One electron on the bare nuclei of CHF₃O (SMILES OC(F)(F)F)

The 6 nuclei of CHF₃O are fixed by this idealized Z-matrix, in bohr and degrees:
O1
C2 O1 2.65
F3 C2 2.55 O1 109
F4 C2 2.55 O1 110 F3 −120
F5 C2 2.55 O1 109 F3 120
H6 O1 1.85 C2 101 F3 −60
One nonrelativistic electron in ℝ³ has H = −½Δ − Σ Zᵢ/rᵢ in atomic units. We enclose the deepest levels of this ion, CHF₃O⁴¹⁺.

Bounds are rounded outwards (lower ones down, upper ones up). Percentages come from the printed numbers.

Near a nucleus Z, the other 5 attract by Φ + U₁ + U₂ + …, where the multipole Uₗ has the angular mean square (Mₗrˡ)²/(2l+1), so M₁ is the field. Its 1s level should be near e = −Z²/2 − Φ. Distances are shown rounded, but all sums use them unrounded.
O1: Φ = 6/2.65 + 2×9/4.23 + 9/4.26 + 1/1.85 ≈ 9.169, so e ≈ −41.169. The fields, 0.85 from C2, 0.50 from F3, 0.50 from F5, 0.50 from F4 and 1 more, combine to M₁ = 2.06; M₂ = 0.457 and M₃ = 0.174.
C2: Φ = 8/2.65 + 3×9/2.55 + 1/3.51 ≈ 13.892, so e ≈ −31.892. The fields, 1.4 from F3, 1.4 from F4, 1.4 from F5, 1.1 from O1 and 1 more, combine to M₁ = 0.173; M₂ = 0.107 and M₃ = 0.599.
F3 and F5: Φ = 8/4.23 + 6/2.55 + 9/4.16 + 9/4.18 + 1/4.41 ≈ 8.786, so e ≈ −49.286. The fields at F3, 0.92 from C2, 0.52 from F4, 0.52 from F5, 0.45 from O1 and 1 more, combine to M₁ = 2.16; M₂ = 0.537 and M₃ = 0.152.
F4: Φ = 8/4.26 + 6/2.55 + 2×9/4.16 + 1/5.72 ≈ 8.729, so e ≈ −49.229. The fields, 0.92 from C2, 0.52 from F3, 0.52 from F5, 0.44 from O1 and 1 more, combine to M₁ = 2.16; M₂ = 0.541 and M₃ = 0.154.

Cutting space into disjoint balls and their exterior, with Neumann conditions, lowers every level. For a nucleus alone in a ball of radius d, the slopes of hydrogen's regular s and p solutions at Zd give floors, in units of Z²: F (d = 1.1) has its first two levels above −0.501×81 and −0.142×81; O (d = 0.7) has its first two levels above −0.503×64 and −0.181×64; C (d = 0.8) has its first two levels above −0.509×36 and −0.193×36; H (d = 0.5) has no level under −3.056. In C2's ball the others attract by at most Σ Z/(distance − 0.8) ≈ 8/1.85 + 3×9/1.75 + 1/2.71, which rounds up to 20.2. The exterior's potential is harmonic, so it is lowest on some ball's surface. For each ball, here are that attraction, the floors under its first two levels, and the floor under the potential on its surface.
ball | others | first | second | surface
O1 | 11.6 | −43.8 | −23.2 | −23.1
C2 | 20.2 | −38.6 | −27.2 | −27.7
F3, F5 | 12.9 | −53.5 | −24.5 | −21.1
F4 | 12.8 | −53.4 | −24.4 | −21.0
H6 | 14.3 | −17.4 | – | −16.3
So at most 5 levels lie under ρ = −27.7, set by C2's surface, and the ground energy is at least −53.5, against −882 for the united atom.

With that count, Temple's lower bound lies about σ²/(−27.7 − e) under the energy of a trial function with variance σ². A plain 1s has σ² ≈ M₁²/Z² + 9M₂²/2Z⁴ + 45M₃²/Z⁶. The factor 1 + Σ Uₗ(1/(lZ²) + r/((l+1)Z)), over l ≤ L, cancels those multipoles and gains about 9M₁²/4Z⁴ + 15M₂²/2Z⁶ + 525M₃²/8Z⁸.
O1: σ² ≈ 2.06²/64 + 0.457²/910 + 0.174²/5825 ≈ 0.067, and with every remainder bounded it is at most 0.067, costing 0.067/13.5 = 0.0050. Polarizing gains 0.0023 + 6.0×10⁻⁶ + 1.2×10⁻⁷, and leaves σ² ≤ 0.00040, 5.0×10⁻⁵, 4.3×10⁻⁵ for L = 1, 2, 3.
C2: σ² ≈ 0.173²/36 + 0.107²/288 + 0.599²/1037 ≈ 0.0012, and with every remainder bounded it is at most 0.0014, costing 0.0014/4.19 = 0.00033. Polarizing gains 5.2×10⁻⁵ + 1.8×10⁻⁶ + 1.4×10⁻⁵, and leaves σ² ≤ 0.00046, 0.00042, 3.1×10⁻⁵ for L = 1, 2, 3.
F3 and F5: σ² ≈ 2.16²/81 + 0.537²/1458 + 0.152²/11810 ≈ 0.058, and with every remainder bounded it is at most 0.058, costing 0.058/21.6 = 0.0027. Polarizing gains 0.0016 + 4.1×10⁻⁶ + 3.5×10⁻⁸, and leaves σ² ≤ 0.00030, 2.3×10⁻⁵, 2.0×10⁻⁵ for L = 1, 2, 3.
F4: σ² ≈ 2.16²/81 + 0.541²/1458 + 0.154²/11810 ≈ 0.058, and with every remainder bounded it is at most 0.058, costing 0.058/21.5 = 0.0027. Polarizing gains 0.0016 + 4.1×10⁻⁶ + 3.6×10⁻⁸, and leaves σ² ≤ 0.00031, 2.3×10⁻⁵, 2.0×10⁻⁵ for L = 1, 2, 3.

Lehmann's method treats the 5 functions together: if (H−λ)(H−ρ) is negative on the span of m of them, m levels lie between λ and ρ. Terms between sites are bounded by Cauchy–Schwarz. This and Ritz's upper bounds take 0.7 s of interval arithmetic. The table has each level's enclosure without polarization, its widths before rounding as L grows, and the best enclosure.
level | near | L=0 | widths at L=1, 2, 3 | best | width/Φ
1 | F3/F5 | [−49.2889, −49.2861] | 1×10⁻⁵, 9×10⁻⁷, 8×10⁻⁷ | [−49.2877802, −49.2877793] | 1×10⁻⁵%
2 | F3/F5 | [−49.2889, −49.2861] | 1×10⁻⁵, 9×10⁻⁷, 8×10⁻⁷ | [−49.2877802, −49.2877793] | 1×10⁻⁵%
3 | F4 | [−49.2317, −49.2289] | 1×10⁻⁵, 9×10⁻⁷, 8×10⁻⁷ | [−49.2305392, −49.2305383] | 1×10⁻⁵%
4 | O1 | [−41.1739, −41.1688] | 3×10⁻⁵, 3×10⁻⁶, 3×10⁻⁶ | [−41.171215, −41.171211] | 4×10⁻⁵%
5 | C2 | [−31.89238, −31.89205] | 0.0001, 0.0001, 8×10⁻⁶ | [−31.892128, −31.892119] | 6×10⁻⁵%

F3 and F5, 4.18 apart, have an element of H − e of at most 2×10⁻⁹ between their functions. Levels 1 and 2 aren't resolved, and differ by at most 9.0×10⁻⁷. The F levels spread over at least 0.0572, from F3/F5 up to F4. To more digits O1's e is in [−41.1688800, −41.1688799], so level 4 lies between 0.00233 and 0.00234 below it. The balls' −53.5 was 8.5% too low.